An off-centre donor in a parabolic dot

The confinement has ω_x = 0.5, ω_y = 0.5 and ω_z = 0.5. In effective atomic units and without spin, H = ½p² + 0.125x² + 0.125y² + 0.125(z − 0.5)² − 1/r. Enclose E, the lowest level with L_z = m = 0, in the 3D continuum.

Bounds, including intermediate ones, are rounded outwards (lower ones down, upper ones up). Gaps and percentages come from the printed numbers.

Expanded, H = H₀ − 1/r with H₀ = ½p² + 0.125ρ² + 0.125z² − 0.125z + 0.03125, where ρ² = x² + y². Its transverse frequency is 0.5. Its spectrum in the sector starts at E₀ = 0.5 + 0.5·0.5 = 0.75.

Dropping the harmonic terms leaves the Coulomb level n = 1, so E ≥ −1/2. Giving 0.39p² to the attraction puts its level n = 1 at −0.5/0.78. Then H₀ − 0.39p² starts at 0.75·√0.22 ≥ 0.3517. Together, E ≥ −0.2894. From above, the trial function e^(−λr) with nℓ = 1s has ⟨H⟩ = 0.5λ² − λ + 0.03125 + 0.375/λ², and λ = 1.3 gives E ≤ −0.2018.

To prove E ≥ ε, show that H − ε has no negative eigenvalue. For a share t of the kinetic energy, write H − ε = [t(p² + λ²)/2 − 1/r] + W. The bracket is diagonal in the Sturmians, which are Coulomb functions with the common exponent λ and ⟨1/r⟩ = 1. Its entries are tλn − 1, with n = radial nodes + ℓ + 1, so only the first few are negative. If W ≥ 0, then W ≥ WP(PWP)⁻¹PW for any projector P (Aronszajn), and with P on a few Sturmians that leaves a finite matrix. For one function φ, with w = ⟨s, Wφ⟩ on each Sturmian s, the determinant changes sign, so that one negative eigenvalue is lifted, if ⟨φ, Wφ⟩ + Σw²/(tλn − 1) < 0. Sturmians left out of a table have w = 0.

Take t = 0.621, λ = 1.5 and ε = −0.237. Then H₀ − 0.3105p² starts at 0.75·√0.379 ≥ 0.46172. That is at least ε + tλ²/2 = 0.461625, so W ≥ 0. For the single Sturmian φ with nℓ = 1s,
  Wφ = [0.5685/r − 0.85675 + 0.125ρ² + 0.125z² − 0.125z]φ.
The table has each operator's element between s and φ at λ = 1. By scaling, w is their sum with the weights −0.85675/1.5 ≈ −0.57117, 0.125/1.5³ ≈ 0.037037, 0.125/1.5³ ≈ 0.037037 and −0.125/1.5² ≈ −0.055556, plus 0.5685 for s = φ.
s (nℓ) | overlap | ρ² | z² | z | w | tλn − 1 | w²/(tλn − 1)
1s | 1 | 2 | 1 | 0 | 0.10844 | −0.0685 | −0.17167
2s | −√2/2 | −3√2 | −3√2/2 | 0 | 0.16818 | 0.863 | 0.032775
2p | 0 | 0 | 0 | √2 | −0.078568 | 0.863 | 0.0071529
3s | 0 | 2√3 | √3 | 0 | 0.19245 | 1.7945 | 0.020639
3p | 0 | 0 | 0 | −√2/2 | 0.039284 | 1.7945 | 8.60e-4
3d | 0 | −√6 | √6 | 0 | 0 | 1.7945 | 0
4s | 0 | −1 | −1/2 | 0 | −0.055556 | 2.726 | 0.0011322
4d | 0 | 1 | −1 | 0 | 0 | 2.726 | 0
The last column and ⟨φ, Wφ⟩ = 0.10844 add up to −6.7e-4 < 0. That lifts the bracket's only negative entry, so E ≥ −0.237.

A mixture φ = Σ c·s does better, at t = 0.61, λ = 1.5 and ε = −0.236. Then H₀ − 0.305p² starts at 0.75·√0.39 ≥ 0.46837. That covers ε + tλ²/2 = 0.45025. With ⟨X⟩ for ⟨s, Xφ⟩ at λ = 1.5,
  w = ⟨s, Wφ⟩ = 0.585·n·c − 0.85775⟨1⟩ + 0.125⟨ρ²⟩ + 0.125⟨z²⟩ − 0.125⟨z⟩.
s (nℓ) | c | ⟨1⟩ | ⟨ρ²⟩ | ⟨z²⟩ | ⟨z⟩ | w | tλn − 1 | w²/(tλn − 1)
1s | 20 | 14.276 | 13.340 | 6.6698 | 0.62854 | 1.877 | −0.085 | −41.45
2s | −2 | −11.278 | −27.632 | −13.816 | −1.3333 | 2.319 | 0.83 | 6.479
2p | 1 | 1.333 | 1.778 | 2.667 | 14.15 | −1.187 | 0.83 | 1.698
3s | −1 | −0.3670 | 18.51 | 9.255 | 1.089 | 1.894 | 1.745 | 2.056
3p | 0 | −0.6667 | −2.667 | −4.000 | −6.575 | 0.5604 | 1.745 | 0.18
3d | 0 | 0 | −15.46 | 15.46 | 1.540 | −0.1925 | 1.745 | 0.021
4s | 0 | 1.1547 | 2.4408 | 1.2204 | −0.31427 | −0.4935 | 2.66 | 0.092
4p | 0 | 0 | 1.6865 | 2.5298 | −2.0372 | 0.7817 | 2.66 | 0.23
4d | 0 | 0 | 3.256 | −3.256 | −0.6285 | 0.07856 | 2.66 | 0.0023
5s | 0 | 0 | −7.306 | −3.653 | 0 | −1.370 | 3.575 | 0.5250
5p | 0 | 0 | −0.3975 | −0.5963 | 1.217 | −0.2764 | 3.575 | 0.021
6s | 0 | 0 | 2.095 | 1.048 | 0 | 0.3929 | 4.49 | 0.034
Here Σ cw = 29.82 and the last column sums to −30.11. Their total is negative, so E ≥ −0.236.

Now P takes all Sturmians with n ≤ N. The upper bound is Rayleigh–Ritz's in the same shells, with its own λ, and both are checked in interval arithmetic.
N | functions | λ | t | lower | upper | gap/binding | seconds, given λ
1 | 1 | 1.5 | 0.621 | −0.2370 | −0.201 | 0.037 | 0.01
2 | 3 | 2 | 0.4064 | −0.2351 | −0.2278 | 0.0074 | 0.04
3 | 6 | 2.4 | 0.2993 | −0.23445 | −0.2325 | 0.0020 | 0.03
5 | 15 | 2.4 | 0.2992 | −0.233967 | −0.233870 | 9.9e-5 | 0.06
7 | 28 | 2.4 | 0.2992 | −0.2339534 | −0.2339486 | 4.9e-6 | 0.07
10 | 55 | 3 | 0.2 | −0.233951161 | −0.233951114 | 4.8e-8 | 0.04
The binding energy obeys 0.983951114 ≤ E₀ − E ≤ 0.983951161, and relative gaps use its lower end. The earlier lower bounds fall short of the best upper one by 27% (free atom), 5.6% (shared kinetic energy), 0.31% (one-function projection) and 0.21% (mixture).

Perturbation theory from −1/2 adds 0.40625 at first order, and −129/256 (ℓ = 0) and −9/256 (ℓ = 1) at second order. Its total, −0.633, is below the best lower bound by 41% of the binding energy.

Keeping only the lowest angular momenta, at N = 5 and the same λ, with t searched afresh:
max ℓ | its weight in ψ at N = 10 (uncertified) | lower | upper
0 | 0.9910 | −0.2354 | −0.2254
1 | 0.0089 | −0.233969 | −0.23378
2 | 5.4e-5 | −0.233968 | −0.233870
3 | 2.7e-7 | −0.233967 | −0.233870

The best Ritz function's moments (uncertified), with the first trial's in brackets, are ⟨1/r⟩ ≈ 1.26 (1.30), ⟨ρ²⟩ ≈ 1.02 (1.18), ⟨z²⟩ ≈ 0.540 (0.592) and ⟨z⟩ ≈ 0.136 (0).

Other levels, bounded the same way:
sector | level | lower | upper | level − E ≥ | ≤
m = 1 | 1 | 0.68953 | 0.68954 | 0.92348 | 0.92350
m = 2 | 1 | 1.31518 | 1.31519 | 1.54913 | 1.54915

The sector's lowest level of H + gz is concave in g, and its slope is the mean ⟨z⟩. So the chords between lower bounds at ±g and E ≤ −0.233951114 enclose that mean.
g | lower at g | lower at −g | mean ≥ | ≤
0.04 | −0.229417240 | −0.240293700 | 0.113 | 0.159
0.004 | −0.233417517 | −0.234502869 | 0.1333 | 0.1380
0.0004 | −0.233896984 | −0.234005517 | 0.13532 | 0.13601